The Neumann gap of a polyomino of 23 squares

· · · A · · ·
B C D E F G ·
· H I J K · ·
· L M N O · ·
P Q R · S T U
· · V · · W ·

With ∂ψ/∂n = 0 on the boundary of these 23 unit squares, the continuum −∇² has λ₁ = 0. Bound λ₂. How good are the upper bounds from its area and moments?

Bounds are rounded outwards (lower ones down, upper ones up). Widths and ratios come from the printed bounds.

Let m be the mean of ψ on a square. Over adjacent pairs, Σ(m − m′)² ≤ ∫|∇ψ|², and the variance within the squares is at most ∫|∇ψ|²/π². Adding the variances between and within them gives 1/λ₂ ≤ 1/a + 1/π², where a is the gap of the squares' graph Laplacian.

Dropping CH, DI, FK, LM, MN, NO and QR leaves a tree. Join every pair of squares by its path. By Cauchy–Schwarz, 23/a is at most the largest total length of the paths through one link.

link | smaller side | sizes | each side's summed distances to it | total length
IJ | HILMPQRV | 8, 15 | 16, 38 | 8×15 + 15×16 + 8×38 = 664
JK | KOSTUW | 6, 17 | 14, 42 | 6×17 + 17×14 + 6×42 = 592
EJ | ABCDEFG | 7, 16 | 10, 45 | 7×16 + 16×10 + 7×45 = 587
KO | OSTUW | 5, 18 | 9, 59 | 5×18 + 18×9 + 5×59 = 547
OS | STUW | 4, 19 | 5, 77 | 4×19 + 19×5 + 4×77 = 479
HI | HLPQ | 4, 19 | 6, 59 | 4×19 + 19×6 + 4×59 = 426
ST | TUW | 3, 20 | 2, 96 | 3×20 + 20×2 + 3×96 = 388
HL | LPQ | 3, 20 | 3, 78 | 3×20 + 20×3 + 3×78 = 354
DE | BCD | 3, 20 | 3, 65 | 3×20 + 20×3 + 3×65 = 315
IM | MRV | 3, 20 | 3, 63 | 3×20 + 20×3 + 3×63 = 309
LQ | PQ | 2, 21 | 1, 98 | 2×21 + 21×1 + 2×98 = 259
CD | BC | 2, 21 | 1, 85 | 2×21 + 21×1 + 2×85 = 233
MR | RV | 2, 21 | 1, 83 | 2×21 + 21×1 + 2×83 = 229
EF | FG | 2, 21 | 1, 68 | 2×21 + 21×1 + 2×68 = 199
PQ | P | 1, 22 | 0, 119 | 22 + 119 = 141
TU | U | 1, 22 | 0, 117 | 22 + 117 = 139
TW | W | 1, 22 | 0, 117 | 22 + 117 = 139
BC | B | 1, 22 | 0, 106 | 22 + 106 = 128
RV | V | 1, 22 | 0, 104 | 22 + 104 = 126
FG | G | 1, 22 | 0, 89 | 22 + 89 = 111
AE | A | 1, 22 | 0, 70 | 22 + 70 = 92
JN | N | 1, 22 | 0, 61 | 22 + 61 = 83

So a ≥ 23/664 and λ₂ ≥ 0.0345. The full Laplacian has the diagonal (1, 1, 3, 3, 4, 3, 1, 3, 4, 4, 3, 3, 4, 3, 3, 1, 3, 3, 2, 3, 1, 1, 1). With 0.111 taken off it, the pivots are 0.889, 0.889, 1.76, 2.32, 2.33, 2.46, 0.483, 2.15, 2.56, 2.63, 1.35, 2.17, 2.42, 1.33, −0.039, 0.889, 19.6, 6.35, 1.84, 2.35, 0.463, 0.574, 0.00095. Only O's is negative, so a > 0.111 and λ₂ ≥ 0.109. From above, try a bilinear ψ with these corner values:

 ·  ·  · −3 −3  ·  ·  ·
−8 −7 −6 −4 −2 −1 −1  ·
−8 −7 −6 −3 −1  0 −1  ·
 · −7 −6 −2  2  4  ·  ·
−9 −8 −7 −4  7 13 21 23
−9 −9 −8 −8 13 18 21 23
 ·  · −9 −9  · 21 21  ·

Summed from A to W, ∫|∇ψ|² = (10 + 6 + 6 + 40 + 30 + 12 + 4 + 6 + 76 + 82 + 88 + 12 + 88 + 400 + 406 + 4 + 12 + 60 + 364 + 244 + 24 + 6 + 36)/6 = 336, ∫ψ² = (328 + 2028 + 1524 + 832 + 240 + 42 + 22 + 1524 + 688 + 76 + 100 + 1770 + 856 + 208 + 1720 + 2758 + 2310 + 1668 + 6034 + 12106 + 17436 + 2604 + 14778)/36 = 5971/3 and ∫ψ = 1/4. Without its mean, ψ gives λ₂ ≤ 0.169. On triangles of diameter h, Crouzeix–Raviart elements with Liu's correction, and conforming linear ones, give these lower and upper bounds:

h | edges | lower | upper | width/upper | time
1 | 155 | 0.128 | 0.171 | 25% | 10 ms
1/2 | 586 | 0.138 | 0.156 | 12% | 30 ms
1/4 | 2276 | 0.1435 | 0.1504 | 4.6% | 60 ms
1/8 | 8968 | 0.1454 | 0.1482 | 1.9% | 0.6 s (also bounding λ₃ to λ₆)

From the picture's lower left corner, the centroid is (149/46, 133/46), the variances of x and y are 17761/6348 and 13633/6348, and their covariance is −176/529. So 2x − y, less its mean, gives λ₂ ≤ 0.341, which is 2.3 times the table's 0.1482. The disc of equal area (Szegő–Weinberger) gives 1.8412²π/23 ≤ 0.464, or 3.1 times.